Temple and Schur bounds for Fe₃ as a sulfide-bridged linear trimer

Sites 1, 3 are Fe²⁺ (s = 2); site 2 is Fe³⁺ (s = 5/2). H = Σ J Sᵢ·Sⱼ over 3 bonds (model values, cm⁻¹):
J = 230 on 2–3
J = 200 on 1–2
J = 150 on 1–3
Bound E(S), the lowest energy of total spin S, and find the ground state's spin.

Bounds are rounded outwards (lower ones down, upper ones up), and the squared elements w and the terms of Schur's sum are rounded up. Errors and differences come from the printed numbers.

With S(…) summing spins, H is H₀ = 150 S₁·S₃ + 200 S(1,3)·S₂ plus V = 30 S₂·S₃. If S(1,3) has spin a, H₀ has Kambe's levels ε = −25 a(a+1) + 100 S(S+1) − 1775. Also 30 S₂·S₃ ≥ −30×2×(5/2 + 1) = −210.

By Weyl, a sector's nth level is at least its nth ε − 210; ρ is this bound for n = 2. Its first Kambe state has ⟨H⟩ = η ≥ E, where each bond of V adds J × projection factors × the dot product of the groups it joins. V's squared elements w to other states follow from 6j symbols, and only nonzero ones are listed. Temple gives E ≥ η − Σw/(ρ − η) if η < ρ. The Schur complement gives E ≥ L if L < ρ and Σ w/(ε − 210 − L) ≤ η − L.

S = 3/2, 4 multiplets: a = 4 at ε = −1900, 3 at −1700, 2 at −1550, 1 at −1450.
  η = −1900 + 30×(1/2)×(−25/2) = −2087.5, and ρ = −1910.
  To a = 3 at −1700: w = 30²×135/112 < 1085
  Temple: E ≥ −2087.5 − 1085/177.5 ≥ −2093.62.
  Schur: L = −2093.42 works, as 1085/183.42 ≤ 5.916 ≤ 5.92.

S = 1/2, 2 multiplets: a = 3 at ε = −2000, 2 at −1850.
  η = −2000 + 30×(1/2)×(−10) = −2150, and ρ = −2060.
  To a = 2 at −1850: w = 30²×1 = 900
  Temple: E ≥ −2150 − 900/90 ≥ −2160.00.
  Schur: L = −2159.09 works, as 900/99.09 ≤ 9.083 ≤ 9.09.

Diagonalization certifies −2091.7224 ≤ E(3/2) ≤ −2091.7223. Errors from that upper end, relative to η − E ≈ −2087.5 + 2091.7223 = 4.2223, with Schur and Ritz keeping the lowest Kambe states exactly:
  Weyl: ≥ −2110 (433%)
  Temple: ≥ −2093.62 (45%)
  1 state: ≥ −2093.42 (40%), ≤ −2087.5 (100%)
  2 states: ≥ −2091.766 (1.0%), ≤ −2091.60 (2.9%)
  3 states: ≥ −2091.7233 (0.024%), ≤ −2091.7202 (0.050%)
Second-order perturbation theory, −2087.5 − 1085/200 ≈ −2092.93, is too low by 29% of η − E.

For other spins Weyl gives E(5/2) ≥ −1610 from a = 4, E(7/2) ≥ −910 from a = 4, E(9/2) ≥ −10 from a = 4, and no less for the rest. So S = 1/2 is lowest, by between −2091.7224 + 2150 = 58.2776 and −2091.7223 + 2159.09 = 67.3677 cm⁻¹.